LiH₃⁵⁺ as an irregular cluster: a lower bound from the local energy, built term by term

An electron moves around these fixed nuclei, with positions (x, y, z) in bohr:
  1: charge 3 at (0.03, 0.05, 0)
  2: charge 1 at (−0.31, −0.59, 0)
  3: charge 1 at (0.34, −0.43, −0.02)
  4: charge 1 at (−0.82, −0.23, −0.02)
E is the ground-state energy. In atomic units, without the constant repulsion between the nuclei, H = −∇²/2 + V, where V is the sum over the nuclei of −(charge)/(distance from the nucleus). Write Δ for ∇².
A variational calculation with many Gaussians gives E ≈ −8.806 (computed). The task is to prove a lower bound without a basis set.

Terms that are alike share a coefficient, and are written as sums:
  Σ is over all the nuclei
  Σ_A is over nucleus 1
  Σ_B is over nucleus 2
  Σ_C is over nucleus 3
  Σ_D is over nucleus 4
  Σ_K is over the pair (1, 3), 0.57 apart
  Σ_L is over the pair (2, 4), 0.62 apart
  Σ_M is over the pair (2, 3), 0.67 apart
  Σ_N is over the pair (1, 2), 0.72 apart
  Σ_O is over the pair (1, 4), 0.90 apart
  Σ_U is over the triple (1, 2, 4)
Inside a sum, a, b and d are the electron's distances from the first, second and third nucleus. So |∇a| = 1 and Δa = 2/a, and c = ∇a·∇b is the cosine of the angle between the directions to the two nuclei. Also r² = x² + y² + z².

The local energy of φ = exp(−S) is
  W = Hφ/φ = V + ΔS/2 − |∇S|²/2.
For any state ψ, integration by parts gives ⟨ψ|H − W|ψ⟩ = ∫|∇ψ − ψ∇φ/φ|²/2 ≥ 0, so E ≥ inf W (Barta's inequality). Here S must be finite inside the region. It may have cusps, but no kink across a surface, which would add a delta function to W. W is concave in the coefficients of S, so optimizing them is a convex problem with one constraint for each configuration, and only a few constraints are active. Adding a multiple of f to S changes W at the rate Δf/2 − ∇S·∇f. It can raise the best bound by at most its coefficient times the sum of these rates, weighted by the active constraints' Lagrange multipliers. Limits are for ε → 0⁺. Where W diverges, the constraint is that its leading coefficient is not negative, and the rates are those of that coefficient. The rates use the printed coefficients. Multipliers and optimized values are only computed. The multipliers add up to 1, apart from those where W diverges, and negligible ones are left out. “Proved” means that W ≥ the bound was verified for all configurations by interval arithmetic on boxes, with 1/r as a coordinate far away, and with each pole bounded through its coefficient. Proved bounds are rounded down, and the gaps and their percentages come from the bounds and E as printed.

Start with S = α Σ_A(a) + β Σ_B(a) + γ Σ_C(a) + δ Σ_D(a), a product of orbitals on all the nuclei. W's poles at the nuclei must not be negative, so α ≥ 3, β ≥ 1, γ ≥ 1 and δ ≥ 1. But far away all the ∇a are parallel, so |∇S|² tends to at least 36, and the best bound is only −18. S needs each cusp only near its own nucleus.

Each new term comes from a scan of simple ones, with additive constants sized from the variational calculation. Every candidate in turn is added, with all the coefficients roughly optimized, and one is picked by how close its bound comes to the computed E, with a penalty for a long formula. The other candidates shown are sampled afterwards, favouring those that gain, but leaving out any that beat it or nearly tie. Pairs of the candidates shown are tried too, though some may be skipped. A pair is kept only if it looks clearly better than those tried that include the term picked and have no tiny coefficient. The search also tries dropping a term that it added earlier, or changing any additive constant in it. These tries are reported only when they are adopted.

Round 1. About 430 candidates are tried for a term ηf, including these:
  f = ln(Σ_A(exp(−3a)) + Σ_B(exp(−3a)) + 0.7 Σ_C(exp(−3a)) + Σ_D(exp(−3a))).
  f = Σ_L((a − b)²), Δf = Σ_L(12 − 4a/b − 4b/a − 4c).
  f = Σ_K((a − b)²), Δf = Σ_K(12 − 4a/b − 4b/a − 4c).
  f = Σ_N(ab/(a + b)), Δf = Σ_N(2a/(b(a + b)) + 2b/(a(a + b)) + 2c/(a + b) − 2a(2 + c)/(a + b)² − 2b(2 + c)/(a + b)² + 4ab(1 + c)/(a + b)³).
  f = ln(10 Σ_A(exp(−1.5a)) + Σ_B(exp(−1.5a)) + Σ_C(exp(−1.5a)) + Σ_D(exp(−1.5a))).
With all the coefficients optimized again:
  f | best η | bound
  ln(Σ_A(exp(−3a)) + Σ_B(exp(−3a)) + 0.7 Σ_C(exp(−3a)) + Σ_D(exp(−3a))) | −0.50 | −9.32
  Σ_L((a − b)²) | −0.40 | −14.01
  Σ_K((a − b)²) | −0.35 | −14.23
  Σ_N(ab/(a + b)) | 2.0 | −10.34
  ln(10 Σ_A(exp(−1.5a)) + Σ_B(exp(−1.5a)) + Σ_C(exp(−1.5a)) + Σ_D(exp(−1.5a))) | −3.5 | −9.07
Keep ln(10 Σ_A(exp(−1.5a)) + Σ_B(exp(−1.5a)) + Σ_C(exp(−1.5a)) + Σ_D(exp(−1.5a))), so that S = α Σ_A(a) + β Σ_B(a) + γ Σ_C(a) + δ Σ_D(a) + η ln(10 Σ_A(exp(−1.5a)) + Σ_B(exp(−1.5a)) + Σ_C(exp(−1.5a)) + Σ_D(exp(−1.5a))).
With η = −3.6, δ = 0.03, γ = 0.1, β = 0.02 and α = −1.83, E ≥ −9.09 is proved, which leaves a gap of 0.28 to the computed E.
At the optimum, the active constraints are:
  (1) (−0.05, −0.21, 0.32), 0.42 from nucleus 1: multiplier 0.58
  (2) (−0.02, 0.24, 0.03), 0.20 from nucleus 1: multiplier 0.31
  (3) (0.48, −0.46, −0.02), 0.14 from nucleus 3: multiplier 0.11

Round 2. About 420 candidates are tried for a term ζf, including these:
  f = Σ_O(ln(0.2 + ab)), Δf = Σ_O(2a/(b(0.2 + ab)) + 2b/(a(0.2 + ab)) + 2c/(0.2 + ab) − a²/(0.2 + ab)² − b²/(0.2 + ab)² − 2abc/(0.2 + ab)²).
  f = Σ_K(a/(0.1 + b)), Δf = Σ_K(2/(a(0.1 + b)) − 2a/(b(0.1 + b)²) − 2c/(0.1 + b)² + 2a/(0.1 + b)³).
  f = Σ_K(ab/(1 + a + b)), Δf = Σ_K(2a/(b(1 + a + b)) + 2b/(a(1 + a + b)) + 2c/(1 + a + b) − 2a(2 + c)/(1 + a + b)² − 2b(2 + c)/(1 + a + b)² + 4ab(1 + c)/(1 + a + b)³).
  f = Σ_K(a/(1 + b)), Δf = Σ_K(2/(a(1 + b)) − 2a/(b(1 + b)²) − 2c/(1 + b)² + 2a/(1 + b)³).
  f = Σ_L((a − b)²).
  f = Σ_A(ln(1 + a)), Δf = Σ_A(2/(a(1 + a)) − 1/(1 + a)²).
  f = Σ_M((a − b)²), Δf = Σ_M(12 − 4a/b − 4b/a − 4c).
With all the coefficients optimized again:
  f | rates at (1), (2), (3) | weighted sum | best ζ | bound
  Σ_O(ln(0.2 + ab)) | −1.6, 0.87, −4.5 | −1.2 | −0.036 | −9.039
  Σ_K(a/(0.1 + b)) | −0.33, 1.3, −17 | −1.7 | −0.015 | −9.064
  Σ_K(ab/(1 + a + b)) | −0.11, 0.48, 1.2 | 0.22 | 0.50 | −9.005
  Σ_K(a/(1 + b)) | −0.36, 0.70, −3.7 | −0.40 | −0.38 | −8.958
  Σ_L((a − b)²) | 0.24, 0.65, −1.0 | 0.23 | 0.033 | −9.071
  Σ_A(ln(1 + a)) | −0.53, 0.90, −1.3 | −0.17 | −0.44 | −9.023
  Σ_M((a − b)²) | 1.4, 0.69, −6.6 | 0.30 | 0.024 | −9.071
Keep Σ_K(a/(1 + b)), so that S = α Σ_A(a) + β Σ_B(a) + γ Σ_C(a) + δ Σ_D(a) + η ln(10 Σ_A(exp(−1.5a)) + Σ_B(exp(−1.5a)) + Σ_C(exp(−1.5a)) + Σ_D(exp(−1.5a))) + ζ Σ_K(a/(1 + b)).
With ζ = −0.4, η = −3.16, δ = −0.02, γ = 0.053, β = 0.12 and α = −0.987, E ≥ −8.964 is proved, which leaves a gap of 0.16.
At the optimum, the active constraints are:
  (1) (−0.05, 0.11, −0.27), 0.29 from nucleus 1: multiplier 0.53
  (2) (0.16, −0.07, −0.22), 0.28 from nucleus 1: multiplier 0.33
  (3) (−0.39, −0.75, 0.05), 0.19 from nucleus 2: multiplier 0.14

Round 3. About 420 candidates are tried for a term κf, including these:
  f = ln(Σ_A(exp(−3a)) + Σ_B(exp(−3a)) + 1.5 Σ_C(exp(−3a)) + Σ_D(exp(−3a))).
  f = Σ_C(ln(1 + a)), Δf = Σ_C(2/(a(1 + a)) − 1/(1 + a)²).
  f = ln(Σ_A(exp(−3a)) + Σ_B(exp(−3a)) + 2 Σ_C(exp(−3a)) + Σ_D(exp(−3a))).
  f = ln(Σ(a)), for which, with m for the sum, ∇m = Σ((1)∇a), Δm = Σ(2/a) and Δf = Δm/m − |∇m|²/m².
  f = xy/(0.2 + r²)², Δf = 24r²xy/(0.2 + r²)⁴ − 28xy/(0.2 + r²)³.
  f = Σ_N(ln(a + b)), Δf = Σ_N(2/(a(a + b)) + 2/(b(a + b)) − 2(1 + c)/(a + b)²).
With all the coefficients optimized again:
  f | rates at (1), (2), (3) | weighted sum | best κ | bound
  ln(Σ_A(exp(−3a)) + Σ_B(exp(−3a)) + 1.5 Σ_C(exp(−3a)) + Σ_D(exp(−3a))) | 1.9, −0.67, −1.7 | 0.55 | 0.036 | −8.944
  Σ_C(ln(1 + a)) | −0.733, 1.26, −0.923 | −0.10 | −0.17 | −8.946
  ln(Σ_A(exp(−3a)) + Σ_B(exp(−3a)) + 2 Σ_C(exp(−3a)) + Σ_D(exp(−3a))) | 2.1, −1.0, −1.3 | 0.60 | 0.037 | −8.944
  ln(Σ(a)) | −0.93, 0.27, −1.4 | −0.60 | −0.096 | −8.916
  xy/(0.2 + r²)² | 3.2, 6.3, −0.13 | 3.8 | no gain (meaning under about 1% of what is left to gain)
  Σ_N(ln(a + b)) | −1.5, −0.42, −1.9 | −1.2 | −0.065 | −8.892
Keep Σ_N(ln(a + b)), so that S = α Σ_A(a) + β Σ_B(a) + γ Σ_C(a) + δ Σ_D(a) + η ln(10 Σ_A(exp(−1.5a)) + Σ_B(exp(−1.5a)) + Σ_C(exp(−1.5a)) + Σ_D(exp(−1.5a))) + ζ Σ_K(a/(1 + b)) + κ Σ_N(ln(a + b)).
With κ = −0.07, ζ = −0.38, η = −3.05, δ = −0.03, γ = 0.057, β = 0.21 and α = −0.8, E ≥ −8.897 is proved, which leaves a gap of 0.091.
At the optimum, the active constraints are:
  (1) (−0.1, 0.3, −0.05), 0.29 from nucleus 1: multiplier 0.45
  (2) (0.04, −0.19, −0.02), 0.24 from nucleus 1: multiplier 0.3
  (3) (0.62, −0.51, −0.04), 0.29 from nucleus 3: multiplier 0.15
  (4) (−0.41, −0.79, 0.05), 0.23 from nucleus 2: multiplier 0.1

Round 4. About 410 candidates are tried for a term νf, including these:
  f = Σ_U(ln(a + b + d)).
  f = Σ_K(ab/(a + b)), Δf = Σ_K(2a/(b(a + b)) + 2b/(a(a + b)) + 2c/(a + b) − 2a(2 + c)/(a + b)² − 2b(2 + c)/(a + b)² + 4ab(1 + c)/(a + b)³).
  f = ln(Σ_A(exp(−6a)) + Σ_B(exp(−6a)) + Σ_C(exp(−6a)) + 5 Σ_D(exp(−6a))).
  f = Σ_O(b/(0.5 + a)), Δf = Σ_O(2/(b(0.5 + a)) − 2b/(a(0.5 + a)²) − 2c/(0.5 + a)² + 2b/(0.5 + a)³).
  f = y²/(0.05 + r²), Δf = 2/(0.05 + r²) − 14y²/(0.05 + r²)² + 8r²y²/(0.05 + r²)³.
  f = Σ_M(ln(0.5 + ab)), Δf = Σ_M(2a/(b(0.5 + ab)) + 2b/(a(0.5 + ab)) + 2c/(0.5 + ab) − a²/(0.5 + ab)² − b²/(0.5 + ab)² − 2abc/(0.5 + ab)²).
With all the coefficients optimized again:
  f | rates at (1), (2), (3), (4) | weighted sum | best ν | bound
  Σ_U(ln(a + b + d)) | −1.5, 3.4, −2.6, −1.8 | −0.23 | −0.037 | −8.886
  Σ_K(ab/(a + b)) | −0.39, 0.017, −0.46, −1.0 | −0.34 | −0.045 | −8.878
  ln(Σ_A(exp(−6a)) + Σ_B(exp(−6a)) + Σ_C(exp(−6a)) + 5 Σ_D(exp(−6a))) | 3.7, 0.31, 1.7, 0.014 | 2.0 | 0.0041 | −8.885
  Σ_O(b/(0.5 + a)) | 2.0, 0.50, 0.024, 0.69 | 1.1 | 0.010 | −8.885
  y²/(0.05 + r²) | −14, −19, 0.11, −2.0 | −12 | −0.0012 | −8.882
  Σ_M(ln(0.5 + ab)) | −3.1, 4.4, −0.88, 0.64 | −0.14 | −0.020 | −8.890
Keep Σ_K(ab/(a + b)), so that S = α Σ_A(a) + β Σ_B(a) + γ Σ_C(a) + δ Σ_D(a) + η ln(10 Σ_A(exp(−1.5a)) + Σ_B(exp(−1.5a)) + Σ_C(exp(−1.5a)) + Σ_D(exp(−1.5a))) + ζ Σ_K(a/(1 + b)) + κ Σ_N(ln(a + b)) + ν Σ_K(ab/(a + b)).
With ν = −0.045, κ = −0.057, ζ = −0.4, η = −3.14, δ = −0.022, γ = 0.056, β = 0.179 and α = −0.894, E ≥ −8.882 is proved, which leaves a gap of 0.076.
At the optimum, the active constraints with the largest multipliers, apart from those where W diverges, are:
  (1) (0.04, −0.21, −0.08), 0.27 from nucleus 1: multiplier 0.25
  (2) (−0.16, 0.01, −0.37), 0.42 from nucleus 1: multiplier 0.23
  (3) (−0.17, 0.27, −0.15), 0.33 from nucleus 1: multiplier 0.21
  (4) (0.63, −0.52, −0.04), 0.30 from nucleus 3: multiplier 0.18

Round 5. About 410 candidates are tried for a term τf, including these:
  f = ln(Σ(exp(−3a))), for which, with m for the sum, ∇m = Σ((−3 exp(−3a))∇a), Δm = Σ((9 − 6/a) exp(−3a)) and Δf = Δm/m − |∇m|²/m².
  f = Σ_M((a − b)²).
  f = Σ_M(ln(a² + b²)), Δf = Σ_M(12/(a² + b²) − 4a²/(a² + b²)² − 4b²/(a² + b²)² − 8abc/(a² + b²)²).
  f = ln(Σ_A(exp(−4a)) + Σ_B(exp(−4a)) + 0.03 Σ_C(exp(−4a)) + Σ_D(exp(−4a))).
  f = Σ_L(1/(0.5 + ab)), Δf = Σ_L(−2a/(b(0.5 + ab)²) − 2b/(a(0.5 + ab)²) − 2c/(0.5 + ab)² + 2a²/(0.5 + ab)³ + 2b²/(0.5 + ab)³ + 4abc/(0.5 + ab)³).
  f = ln(Σ_A(exp(−4a)) + Σ_B(exp(−4a)) + 5 Σ_C(exp(−4a)) + Σ_D(exp(−4a))).
With all the coefficients optimized again:
  f | best τ | bound
  ln(Σ(exp(−3a))) | 0.019 | −8.877
  Σ_M((a − b)²) | 0.0065 | −8.877
  Σ_M(ln(a² + b²)) | no gain
  ln(Σ_A(exp(−4a)) + Σ_B(exp(−4a)) + 0.03 Σ_C(exp(−4a)) + Σ_D(exp(−4a))) | 0.021 | −8.865
  Σ_L(1/(0.5 + ab)) | 0.016 | −8.874
  ln(Σ_A(exp(−4a)) + Σ_B(exp(−4a)) + 5 Σ_C(exp(−4a)) + Σ_D(exp(−4a))) | no gain
Keep ln(Σ_A(exp(−4a)) + Σ_B(exp(−4a)) + 0.03 Σ_C(exp(−4a)) + Σ_D(exp(−4a))), so that S = α Σ_A(a) + β Σ_B(a) + γ Σ_C(a) + δ Σ_D(a) + η ln(10 Σ_A(exp(−1.5a)) + Σ_B(exp(−1.5a)) + Σ_C(exp(−1.5a)) + Σ_D(exp(−1.5a))) + ζ Σ_K(a/(1 + b)) + κ Σ_N(ln(a + b)) + ν Σ_K(ab/(a + b)) + τ ln(Σ_A(exp(−4a)) + Σ_B(exp(−4a)) + 0.03 Σ_C(exp(−4a)) + Σ_D(exp(−4a))).
With τ = 0.02, ν = −0.05, κ = −0.072, ζ = −0.36, η = −3.37, δ = −0.04, γ = 0.032, β = 0.203 and α = −1.133, E ≥ −8.867 is proved, which leaves a gap of 0.061.

So far, S = −1.133 Σ_A(a) + 0.203 Σ_B(a) + 0.032 Σ_C(a) − 0.04 Σ_D(a) − 3.37 ln(10 Σ_A(exp(−1.5a)) + Σ_B(exp(−1.5a)) + Σ_C(exp(−1.5a)) + Σ_D(exp(−1.5a))) − 0.36 Σ_K(a/(1 + b)) − 0.072 Σ_N(ln(a + b)) − 0.05 Σ_K(ab/(a + b)) + 0.02 ln(Σ_A(exp(−4a)) + Σ_B(exp(−4a)) + 0.03 Σ_C(exp(−4a)) + Σ_D(exp(−4a)))
gives E ≥ −8.867. The gap is 0.69% of the binding energy, −E.

The search went further. Those steps are left out, as each gained little or was not proved, but they did lead to a better bound. The best one proved is E ≥ −8.862, which leaves a gap of 0.056, and comes from
  S = −1.0997 Σ_A(a) + 0.1915 Σ_B(a) + 0.038 Σ_C(a) − 0.116 Σ_D(a) − 3.34 ln(10 Σ_A(exp(−1.5a)) + Σ_B(exp(−1.5a)) + Σ_C(exp(−1.5a)) + Σ_D(exp(−1.5a))) − 0.38 Σ_K(a/(1 + b)) − 0.066 Σ_N(ln(a + b)) − 0.05 Σ_K(ab/(a + b)) + 0.017 ln(Σ_A(exp(−4a)) + Σ_B(exp(−4a)) + 0.03 Σ_C(exp(−4a)) + Σ_D(exp(−4a))) + 0.09 Σ_D(√(0.2 + a²)).